Replacing the long-range repulsion in an acyclic C₁₂H₁₄ non-Kekulé diradical by a short-range lower bound

The molecule is C₁₂H₁₄, with the SMILES [CH2]C(=C)C=C(C=C)C([CH2])=CC=C. Its 12 carbons, numbered in that order, have one π orbital each, and the 11 bonds are 1–2–3, 4–5–6–7, 8–9, 10–11–12, 2–4, 5–8 and 8–10. The Hamiltonian is H = −t Σ hᵢⱼ + U Σ nᵢ↑nᵢ↓ + Σ Vᵢⱼ(nᵢ − 1)(nⱼ − 1), where hᵢⱼ = Σσ (c†ᵢσ cⱼσ + h.c.) hops along a bond. Here t = 2.4 eV and U = 11.13 eV. The geometry is idealized as flat, with bonds of 1.4 Å and 120° angles; 1–2–4–5, 2–4–5–8, 4–5–6–7, 4–5–8–9, 5–8–10–11 and 8–10–11–12 are trans. The last sum has each pair of atoms once. At r Å apart, Vᵢⱼ is the Mataga–Nishimoto form U/(1 + Ur/14.4) rounded to 0.01 eV, which at the shortest distances gives 5.35 eV at 1.40 Å, 3.87 eV at 2.425 Å and 3.52 eV at 2.80 Å.

E₀ is the lowest energy of this finite Pariser–Parr–Pople model with 12 π electrons. How much of the repulsion can a short-range model keep, while staying below it as an operator?

Bounds are rounded outwards (lower ones down, upper ones up), and the uniform repulsion W is rounded down. Errors come from the printed numbers.

Up to one-body terms the repulsion is ½Σᵢⱼ Vᵢⱼnᵢnⱼ, with Vᵢᵢ = U. Some of its rows are:
atom 1: 11.13, 5.35, 3.87, 3.87, 2.88, 2.62, 2.09, 2.34, 1.95, 2.27, 1.87, 1.74
atom 2: 5.35, 11.13, 5.35, 5.35, 3.87, 3.52, 2.62, 2.88, 2.34, 2.62, 2.09, 1.87
atom 3: 3.87, 5.35, 11.13, 3.87, 3.52, 3.87, 2.88, 2.62, 2.27, 2.27, 1.87, 1.65
atom 4: 3.87, 5.35, 3.87, 11.13, 5.35, 3.87, 2.88, 3.87, 2.88, 3.52, 2.62, 2.27
atom 5: 2.88, 3.87, 3.52, 5.35, 11.13, 5.35, 3.87, 5.35, 3.87, 3.87, 2.88, 2.34
atom 6: 2.62, 3.52, 3.87, 3.87, 5.35, 11.13, 5.35, 3.87, 3.52, 2.88, 2.34, 1.95

Put xᵢ = nᵢ − 1, so that Σxᵢ = 0; all eigenvalues below are on such neutral vectors. If V − W is positive semidefinite on them, dropping ½x·(V − W)x can only lower the energy. This is Onsager's argument, and it leaves the repulsion W and a one-body potential. The simpler model's ground state, tried in the full H, also gives an upper bound. A uniform on-site W can be as large as V's least eigenvalue, 4.553 eV, whose charge pattern is (0.07, −0.25, 0.06, 0.35, −0.56, 0.27, −0.09, 0.51, −0.18, −0.30, 0.15, −0.04). With W = 4.55 eV, the dropped term's mean in H's numerical ground state is spread over V's eigenvectors as follows.

eigenvalue v | ⟨x²⟩ along it | ½(v − 4.55)⟨x²⟩
4.553 | 0.5313 | 0.001
4.910 | 0.4724 | 0.085
5.036 | 0.4589 | 0.112
5.453 | 0.4474 | 0.202
6.041 | 0.3861 | 0.288
6.621 | 0.2393 | 0.248
7.104 | 0.1903 | 0.243
8.055 | 0.1587 | 0.278
9.320 | 0.1346 | 0.321
12.583 | 0.0687 | 0.276
16.242 | 0.0290 | 0.170

A small semidefinite program then chooses, for each of three ranges, a W that is positive semidefinite on neutral vectors and makes that mean nearly least, and V − W ⪰ 0 is checked exactly after rounding. The longest-ranged W is not shown. The table has each entry where some W isn't 0.

atom or pair | V | W on-site | W up to one bond
1 | 11.13 | 7.09 | 6.61
2 | 11.13 | 3.55 | 6.50
3 | 11.13 | 6.72 | 6.69
4 | 11.13 | 5.14 | 6.15
5 | 11.13 | 4.41 | 5.54
6 | 11.13 | 4.50 | 5.89
7 | 11.13 | 5.99 | 6.81
8 | 11.13 | 3.94 | 6.24
9 | 11.13 | 5.91 | 6.57
10 | 11.13 | 5.15 | 5.79
11 | 11.13 | 3.85 | 6.20
12 | 11.13 | 6.85 | 8.02
1–2 | 5.35 | 0 | 1.10
2–3 | 5.35 | 0 | 1.07
2–4 | 5.35 | 0 | 0.95
4–5 | 5.35 | 0 | 0.54
5–6 | 5.35 | 0 | 0.65
5–8 | 5.35 | 0 | 0.71
6–7 | 5.35 | 0 | 1.03
8–9 | 5.35 | 0 | 1.08
8–10 | 5.35 | 0 | 0.82
10–11 | 5.35 | 0 | 0.43
11–12 | 5.35 | 0 | 1.54

Each interacting model's energy is certified by Barta's inequality in Lieb's cone of spin-reflection-positive states, in about 15 s. The best determinant found, which breaks spin symmetry with |n↑ − n↓| up to 0.79, gives −17.527 eV, which is 2.037 eV above the last row's upper bound. Errors are measured from that bound, as shares of this correlation energy.

W | largest eigenvalue of V − W | dropped term's mean in H's state | Σ⟨nᵢ↑nᵢ↓⟩ in the simpler model | E₀ ≥ | E₀ ≤ | lower bound's error
none (Hartree) | 16.24 | 9.313 | degenerate | −32.602 | – | 640%
uniform on-site | 11.69 | 2.224 | 1.85 | −22.091 | −19.197 | 124%
on-site | 11.12 | 1.527 | 1.73 | −21.272 | −19.348 | 84%
up to one bond | 8.14 | 0.755 | 1.65 | −20.368 | −19.508 | 39%
up to two bonds | 5.70 | 0.470 | 1.62 | −20.057 | −19.539 | 24%
all of V | 0.00 | 0.000 | 1.56 | −19.565 | −19.564 | –

Cutting V off in the fluctuations x, while keeping the one-body potential, isn't safe. Taking U alone or U and the bonds' Vᵢⱼ as W leaves least eigenvalues of −6.58 and −8.37 eV in V − W, and gives energies of about −13.408 and −19.519 eV, both above E₀.